Ten spin-polarized electrons on Haldane's sphere at 2l = 17 with V₁ and V₃ repulsion

N = 10 spin-polarized electrons share the 18 orbitals of one Landau level on a sphere, a finite shell with l = 17/2. That is the value 2l = 2 N − 3 of the Moore–Read ν = 1/2 state. With n_m the number of pairs of angular momentum 2l − m (m odd), and Haldane's pseudopotentials V_m as coefficients,
H = n₁ + 0.75 n₃.
Bound the ground-state energy E.

Bounds are rounded outwards (lower ones down, upper ones up), and the certificate's constant down. Gaps come from the printed numbers.

The 9 numbers n_m ≥ 0 sum to 45. Spread evenly over the pair states they give 16.10, the mean energy of all 43,758 states. The occupations 111000000111111100 of the L_z orbitals give E ≤ 13.72. An unrestricted determinant (90 ms) gives E ≤ 13.50. The best vector in 1,514 occupation states (90 ms) gives E ≤ 12.44. Gaps to the best upper bound are given as shares of the 3.66 gained below that mean.

Minimizing ⟨H⟩ over mean n_m, under conditions that every state obeys, bounds E from below. The rank-k density multipole has the square G_k = 10 + 2 Σ R_k(m) n_m ≥ 0, where the 6j symbol in R_k(m) = 18(−1)^m{17/2 17/2 17−m; 17/2 17/2 k} makes it a polynomial in x = (17 − m)(18 − m)/161.5 − 1: R₁ = x, R₂ = (969 x² + 6 x − 323)/640. The eight holes form h_m = n_m − (1/9) w_m ≥ 0 pairs in a channel of w_m states, so n₁ ≥ 11/3, n₃ ≥ 29/9, n₅ ≥ 25/9 and so on.
The G_k with k ≤ 1 leave the bound at the trivial 0.
With G₁ and G₂ alone, the minimum 6.68 has n₁ ≈ 6.69, n₅ ≈ 29.75 and n₁₇ ≈ 8.56, where R₂ ≈ 0.211, −0.503, 1.000 and G₁ = G₂ = 0. Dually, with rounded multipliers, every V_m ≥ 0.3036 + 0.8497 R₁ + 0.5460 R₂, and Σ R_k n_m ≥ −5, so E ≥ 45·0.3036 − 5·1.3957 ≥ 6.68.
With G₁, …, G₃ alone, the minimum 7.48 has n₁ ≈ 7.48, n₅ ≈ 27.19, n₁₃ = 545/63 and n₁₅ ≈ 1.68, where R₃ ≈ −0.211, 0.036, −0.358, −0.784 and G₁ = G₂ = G₃ = 0. Dually, again with rounded multipliers, every V_m ≥ 0.3526 + 0.8070 R₁ + 0.6613 R₂ + 0.2094 R₃, so E ≥ 45·0.3526 − 5·1.6777 ≥ 7.47.
With G₁, …, G₆ alone, the minimum 9.08 has n₁ ≈ 6.83, n₃ ≈ 3.00, n₅ ≈ 22.99, n₉ ≈ 2.44, n₁₁ ≈ 4.98 and n₁₇ ≈ 4.76, where R₆ ≈ −0.362, 0.259, −0.335, 0.310, −0.222, 1.000 and G₁ = G₂ = G₃ = G₅ = G₆ = 0.
With G₁, …, G₈ alone, the minimum 9.65 has n₁ ≈ 6.63, n₃ ≈ 4.03, n₅ ≈ 21.13, n₇ ≈ 0.619, n₉ ≈ 5.43, n₁₃ ≈ 0.829 and n₁₅ ≈ 6.33, where R₇ ≈ −0.226, −0.074, −0.062, 0.278, −0.289, 0.438, −0.135 and G₁ = G₂ = G₃ = G₅ = G₆ = G₇ = 0.
Each row gives the bound, and the multipole that its minimum violates most, both from unrounded n_m.
conditions | E ≥ | gap | worst multipole | time
G_k, k ≤ 1 | 0.00 | 340% | G₂ = −32 | <1 ms
G_k, k ≤ 2 | 6.68 | 157% | G₁₁ = −27 | <1 ms
G_k, k ≤ 3 | 7.48 | 136% | G₆ = −19 | <1 ms
G_k, k ≤ 4 | 7.48 | 136% | G₆ = −19 | <1 ms
G_k, k ≤ 5 | 7.48 | 136% | G₆ = −19 | <1 ms
G_k, k ≤ 6 | 9.08 | 92% | G₁₁ = −15 | 1 ms
G_k, k ≤ 8 | 9.65 | 76% | G₁₂ = −4.9 | 2 ms
G_k, k ≤ 10 | 9.71 | 75% | G₁₁ = −6.3 | 2 ms
G_k, k ≤ 12 | 10.08 | 64% | all ≥ 0 | 2 ms
all G_k, holes | 10.30 | 58% | all ≥ 0 | 4 ms

A rounded certificate for the full linear program subtracts
0.4123 G₁ + 0.2217 G₂ + 0.0557 G₅ + 0.0434 G₆ + 0.1231 G₁₁ + 0.1123 G₁₂ + 0.2156 h₃ + 0.0424 h₁₁
from H, leaving the constant −8.9291 and pair energies ≥ 0.4272. So E ≥ 45·0.4272 − 8.9291 ≥ 10.29. The best trial state's excess of 2.15 over that sits, by unrounded values, in h₃ (27%), G₂ (22%), G₁₂ (17%), G₁₁ (13%), G₅ (10%) and G₆ (6%), with the other 5% in smaller terms. The unrounded certificate, which isn't printed, proves the stronger 10.30.

For cubic O, O†O + OO† has no three-body part, so it constrains the n_m too. Its positivity for O = a†a†a† (T1: 21 blocks up to 3×3, 40 ms) gives 11.28 (gap 32%). Adding O = a†a†a (T2: 25 blocks up to 9×9, 0.1 s) gives 12.01 (gap 12%). In all, 12.01 ≤ E ≤ 12.44, with the lower bound from the run with T2, whose own certificate isn't printed.

The mean n_m at each optimum, and the structure factor from all the unrounded n_m (uncertified):
m | x | spread evenly | linear program | + T1, T2 | best trial
1 | 0.68 | 9.71 | 7.88 | 8.11 | 8.01
3 | 0.30 | 8.53 | 3.22 | 5.21 | 5.90
5 | −0.03 | 7.35 | 16.68 | 11.90 | 11.33
7 | −0.32 | 6.18 | 4.25 | 6.00 | 5.86
9 | −0.55 | 5.00 | 6.29 | 5.94 | 5.78
11 | −0.74 | 3.82 | 1.44 | 3.95 | 3.81
13 | −0.88 | 2.65 | 1.75 | 2.11 | 2.24
15 | −0.96 | 1.47 | 3.35 | 1.43 | 1.60
17 | −1.00 | 0.29 | 0.13 | 0.35 | 0.47
G_k/10 for k = 1, …, 12, linear program: 0, 0, 0.75, 1.58, 0, 0, 0.28, 1.33, 1.63, 0.09, 0, 0.
+ T1, T2: 0.00, 0.14, 0.94, 0.86, 0.37, 0.21, 0.41, 1.05, 0.92, 0.47, 0.22, 0.27.
Best trial: 0.00, 0.21, 0.80, 0.90, 0.39, 0.31, 0.40, 0.98, 0.85, 0.46, 0.22, 0.32.

With the same H and other fluxes:
2l | E ≥ | E ≤
15 | 14.49 | 14.88
16 | 13.18 | 13.87
17 | 12.01 | 12.44
18 | 10.93 | 11.71
The cusp E(16) + E(18) − 2E(17) lies between −0.77 and 1.56, which leaves its sign open.